Onsager's bound for 42 line charges in a round harmonic trap

42 classical line charges (or point vortices) move in a plane: 30 of kind A (charge q = 1, stiffness s = 1), 4 of kind B (charge q = 2, stiffness s = 2) and 8 of kind C (charge q = 1, stiffness s = 6). A pair at distance r has the energy −qq′ ln r, and the trap gives each particle qsρ²/2, where ρ is its distance from the centre. A charge 10 of the same sign is fixed at the centre. Enclose the lowest energy E₀.

Bounds are rounded outwards (lower ones down, upper ones up). Percentage gaps come from the printed bounds.

Onsager's idea is to smear each charge over a disc of radius a. By Newton's theorem that can only lower the repulsions, and it adds the self-energy q²(1/8 − ½ ln a). The result is a charged fluid, whose energy is convex in its density, so it can't lie below the fluid's equilibrium.

The fluid. A layer that encloses the charge y balances at ρ² = y/s, and adds (y/2)(1 − ln(y/s)) per unit charge, whose integral is y²(3/8 − ¼ ln(y/s)). Stiffer kinds lie inside, with empty gaps between them.
kind | y | ρ | energy
C | 10 to 18 | 1.291 to 1.732 | 7.78
B | 18 to 26 | 3 to 3.606 | −123.50
A | 26 to 56 | 5.099 to 7.483 | −1682.76
The total is −1798.48.

Smearing also raises a particle's trap energy by (1/4)qsa². The two costs are least at a² = q/s, when the disc has the fluid's density, and then total q²(3/8 − ½ ln a). The table uses the unrounded a.
kind | a | cost each | cost in all
A | 1 | 0.375 | 11.25
B | 1 | 1.5 | 6.00
C | 0.4082 | 0.82294 | 6.58
Subtracting 23.83 gives E₀ ≥ −1822.31.

The best of 300 numerical descents gives −1822.31 ≤ E₀ ≤ −1816.31. Its particles lie at these ρ:
kind | fluid | crystal | 2a | median distance to the nearest particle of any kind
A | 5.10–7.48 | 8 at 5.56–5.81, 7 at 5.99–6.24, 15 at 6.75–6.83 | 2.00 | 1.62
B | 3.00–3.61 | 4 at 3.26 | 2.00 | 1.99
C | 1.29–1.73 | 8 at 1.50–1.51 | 0.82 | 1.03

Overlapping discs account for 1.4% of the gap (uncertified, from unrounded values): 30 AA pairs within 2.00, the closest at 1.59. The rest is the smeared crystal's energy above the fluid's. Relative to Σq² = 54, the gap is 11%. Other shapes, each at its best size, do no better:
smearing | lower bound | gap
hollow rings | −1824.92 | 16%
Gaussian clouds | −1823.36 | 13%
discs of one radius, 0.758 | −1826.21 | 18%